The second gap of the optical superlattice 4 cos 2x − 8 cos 10x

An atom on the infinite line has H = −d²/dx² + V with V = 4 cos 2x − 8 cos 10x, of period π, in recoil units. Bound the gap between bands 2 and 3.

Bounds are rounded outwards (lower ones down, upper ones up). Percentages, and bounds on the gap for this V, come from the printed numbers.

V is even, so by Floquet theory gap n lies between the levels aₙ and bₙ that grow out of cos nx and sin nx. Here they are a₂ and b₂, of period π. Subdividing the period proves V ≥ v = −11.3, against −12 from the amplitudes alone.

a₂ is the second level among 1, cos 2x, cos 4x, …, where
V × 1 = 4 cos 2x − 8 cos 10x
V cos 2x = 2 + 2 cos 4x − 4 cos 8x − 4 cos 12x
V cos 4x = 2 cos 2x − 2 cos 6x − 4 cos 14x
V cos 6x = −2 cos 4x + 2 cos 8x − 4 cos 16x
V cos 8x = −4 cos 2x + 2 cos 6x + 2 cos 10x − 4 cos 18x
Twice the mean of f(H − E)g, for f and g up to cos 8x, is the matrix

  [−2E, 4, 0, 0, 0]
  [4, 4 − E, 2, 0, −4]
  [0, 2, 16 − E, −2, 0]
  [0, 0, −2, 36 − E, 2]
  [0, −4, 0, 2, 64 − E]

At E = 4.97 its pivots in Gaussian elimination (exact in sign) are −9.94, 0.640, 4.78, 30.2 and −0.464. As two are negative, min–max gives a₂ < 4.97. On the omitted waves H − E ≥ q² + v − E, where q ≥ 10 is the wave number. So the Schur complement is at least the matrix minus Σ uuᵀ/(q² + v − E), with u each wave's column of couplings. For the lower bound take E = 4.79:

omitted | u | denominator
cos 10x | (−8, 0, 0, 0, 2) | 100 − 11.3 − 4.79 = 83.91
cos 12x | (0, −4, 0, 0, 0) | 144 − 11.3 − 4.79 = 127.91
cos 14x | (0, 0, −4, 0, 0) | 196 − 11.3 − 4.79 = 179.91
cos 16x | (0, 0, 0, −4, 0) | 256 − 11.3 − 4.79 = 239.91
cos 18x | (0, 0, 0, 0, −4) | 324 − 11.3 − 4.79 = 307.91

The entries that change are
(1, 1): −9.58 − 64/83.91 ≈ −10.342722
(1, 5): 0 + 16/83.91 ≈ 0.190680
(2, 2): −0.79 − 16/127.91 ≈ −0.915088
(3, 3): 11.21 − 16/179.91 ≈ 11.121067
(4, 4): 31.21 − 16/239.91 ≈ 31.143308
(5, 5): 59.21 − 4/83.91 − 16/307.91 ≈ 59.110367

The pivots become −10.3, 0.632, 4.79, 30.3 and 0.780. As only one is negative, a₂ ≥ 4.79.

b₂ is the lowest level among sin 2x, sin 4x, sin 6x, …, where
V sin 2x = 2 sin 4x + 4 sin 8x − 4 sin 12x
V sin 4x = 2 sin 2x + 6 sin 6x − 4 sin 14x
V sin 6x = 6 sin 4x + 2 sin 8x − 4 sin 16x
V sin 8x = 4 sin 2x + 2 sin 6x + 2 sin 10x − 4 sin 18x
V sin 10x = 2 sin 8x + 2 sin 12x − 4 sin 20x
Up to sin 10x the matrix is

  [4 − E, 2, 0, 4, 0]
  [2, 16 − E, 6, 0, 0]
  [0, 6, 36 − E, 2, 0]
  [4, 0, 2, 64 − E, 2]
  [0, 0, 0, 2, 100 − E]

At E = 3.38 its pivots are 0.620, 6.17, 26.8, −0.0830 and 145. As one is negative, b₂ < 3.38. For the lower bound take E = 3.25:

omitted | u | denominator
sin 12x | (−4, 0, 0, 0, 2) | 144 − 11.3 − 3.25 = 129.45
sin 14x | (0, −4, 0, 0, 0) | 196 − 11.3 − 3.25 = 181.45
sin 16x | (0, 0, −4, 0, 0) | 256 − 11.3 − 3.25 = 241.45
sin 18x | (0, 0, 0, −4, 0) | 324 − 11.3 − 3.25 = 309.45
sin 20x | (0, 0, 0, 0, −4) | 400 − 11.3 − 3.25 = 385.45

The entries that change are
(1, 1): 0.75 − 16/129.45 ≈ 0.6264
(1, 5): 0 + 8/129.45 ≈ 0.0618
(2, 2): 12.75 − 16/181.45 ≈ 12.6618
(3, 3): 32.75 − 16/241.45 ≈ 32.6837
(4, 4): 60.75 − 16/309.45 ≈ 60.6983
(5, 5): 96.75 − 4/129.45 − 16/385.45 ≈ 96.6776

The pivots become 0.626, 6.28, 26.9, 1.67 and 95.9. As none is negative, b₂ ≥ 3.25.

So 1.41 ≤ a₂ − b₂ ≤ 1.72. With other numbers of waves in each sector:

waves | b₂ | a₂ | uncertainty/gap | time
2 | [3.19, 3.68] | [3.1, 5.5] | 187% | 2 ms
3 | [3.19, 3.65] | [4.73, 5.18] | 59% | 2 ms
4 | [3.25, 3.38] | [4.73, 5.18] | 38% | 2 ms
5 | [3.25, 3.38] | [4.79, 4.97] | 20% | 2 ms
6 | [3.2665, 3.2699] | [4.804, 4.898] | 6.3% | 2 ms
7 | [3.26667, 3.26703] | [4.8117, 4.8146] | 0.21% | 2 ms
8 | [3.26668, 3.26694] | [4.81192, 4.81216] | 0.032% | 2 ms
9 | [3.266689, 3.266717] | [4.81192, 4.81215] | 0.017% | 3 ms
10 | [3.266689, 3.266717] | [4.811930, 4.811981] | 0.0051% | 3 ms
11 | [3.26668978, 3.26669027] | [4.811931, 4.811953] | 0.0015% | 3 ms
12 | [3.26668979, 3.26668982] | [4.81193211, 4.81193252] | 2.8×10⁻⁵% | 2 ms

The gap therefore lies in [1.54524229, 1.54524273].

Perturbatively, a₂ − b₂ is about twice the amplitude for scattering from wave number −2 to 2. Keeping only forward steps:
−2 → 0 → 2: 2×2/4 ≈ 1.00
Twice that is about 2.00, which is 1.29 times the true value.

Changing one amplitude:

amplitude of cos 10x | a₂ − b₂
8 | [1.47, 1.48]
0 | [1.50, 1.51]
−4 | [1.51, 1.52]
−8 | [1.54, 1.55]
−16 | [1.61, 1.62]
−24 | [1.72, 1.73]